Two-photon Rabi model: third level of a sector

A doublet (σz = ±1, σ₊ = σ₋† = |↑⟩⟨↓|) couples to an untruncated oscillator a. In units of a's quantum,
H = a†a + 0.1σz + 0.25(a² + a†²)(σ₊ + σ₋).
Enclose the third-lowest eigenvalue E among the states that H connects to |0,↓⟩ (no quanta).

Bounds are rounded outwards (lower ones down, upper ones up). Gaps come from the printed numbers.

a²σ₊ annihilates |0,↓⟩, and a†²σ₊ and a†²σ₋ alternately generate |0,↓⟩, |2,↑⟩, |4,↓⟩, |6,↑⟩, |8,↓⟩, …. In this chain d(n) = ⟨n|H|n⟩ and β(n) = ⟨n−1|H|n⟩², counting sites from 0.
|4j,↓⟩: d(2j) = 4j − 0.1, β(2j) = 0.0625(4j)(4j−1).
|4j+2,↑⟩: d(2j+1) = (4j+2) + 0.1 = 4j + 2.1, β(2j+1) = 0.0625(4j+2)(4j+1).
Thus d = −0.1, 2.1, 3.9, 6.1, 7.9, 10.1, 11.9, 14.1, … and β = 0, 0.125, 0.75, 1.875, 3.5, 5.625, 8.25, 11.375, ….

For any weight q > 0, a link can lower the energy by at most qψ(n)² + (β/q)ψ(n−1)², by a completed square. So H ≥ diag R, with R(n) = d(n) − q(n) − β(n+1)/q(n+1) and q(0) = 0. For the tail, q(2j) = 0.5(4j) and q(2j+1) = 0.5(4j+2) give
R(2j) = 4j − 0.1 − 0.5(4j) − 0.125(4j+1) = 1.5j − 0.225,
R(2j+1) = 4j + 2.1 − 0.5(4j+2) − 0.125(4j+3) = 1.5j + 0.725.
Beyond site 8, R(n) ≥ R(9) = 6.725 ≥ x = 3.394, so there the pivots of H − x, eliminated inwards by p(n) = d(n) − x − β(n+1)/p(n+1), are at least q(n). From q(9) = 9, rounding down:
p(8): 12.506 − 19.125/9 → 10.381
p(7): 10.706 − 15/10.381 → 9.261
p(6): 8.506 − 11.375/9.261 → 7.277
p(5): 6.706 − 8.25/7.277 → 5.572
p(4): 4.506 − 5.625/5.572 → 3.496
p(3): 2.706 − 3.5/3.496 → 1.704
p(2): 0.506 − 1.875/1.704 → −0.595
p(1): −1.294 + 0.75/0.595 → −0.034
p(0): −3.494 + 0.125/0.034 → 0.182
With two negative pivots, Sylvester's law of inertia allows at most two levels below x, so E ≥ 3.394.

Cutting the chain after site 8 can only raise each level (Ritz). At x = 3.396, rounding up:
p(8): 12.504 → 12.504
p(7): 10.704 − 15/12.504 → 9.505
p(6): 8.504 − 11.375/9.505 → 7.308
p(5): 6.704 − 8.25/7.308 → 5.576
p(4): 4.504 − 5.625/5.576 → 3.496
p(3): 2.704 − 3.5/3.496 → 1.703
p(2): 0.504 − 1.875/1.703 → −0.596
p(1): −1.296 + 0.75/0.596 → −0.037
p(0): −3.496 + 0.125/0.037 → −0.117
Three are negative, so E < 3.396.

Likewise, with more digits and enough sites to converge, for levels 1 to 4:
level | uncoupled | lower | upper
1 | −0.1 | −0.1607 | −0.1606
2 | 2.1 | 1.7212 | 1.7213
3 | 3.9 | 3.3950 | 3.3951
4 | 6.1 | 5.0946 | 5.0947
Levels 2 and 3 stay at least 1.67 apart.

Levels 2 to 4 have the mean spacing D ≈ 1.69. Each row is a separate certificate, whose pivots keep more digits than the worked ones.
last site kept | lower (pivots) | upper (chain cut there) | gap/D | time
2 | 2.22 (tail) | 4.26 | 1.2 | 3 ms
3 | 2.77 (tail) | 3.64 | 0.51 | 3 ms
5 | 3.391 | 3.408 | 0.010 | 4 ms
7 | 3.39488 | 3.39538 | 3.0e-4 | 4 ms
10 | 3.3950394 | 3.3950406 | 7.1e-7 | 4 ms
12 | 3.395039890 | 3.395039904 | 8.3e-9 | 4 ms
(tail): set by the least R further out.

The uncertified eigenvector's largest weights are 43% on |4,↓⟩, 28% on |6,↑⟩ and 20% on |2,↑⟩, with ⟨a†a⟩ ≈ 4.56 and ⟨σz⟩ ≈ −0.018.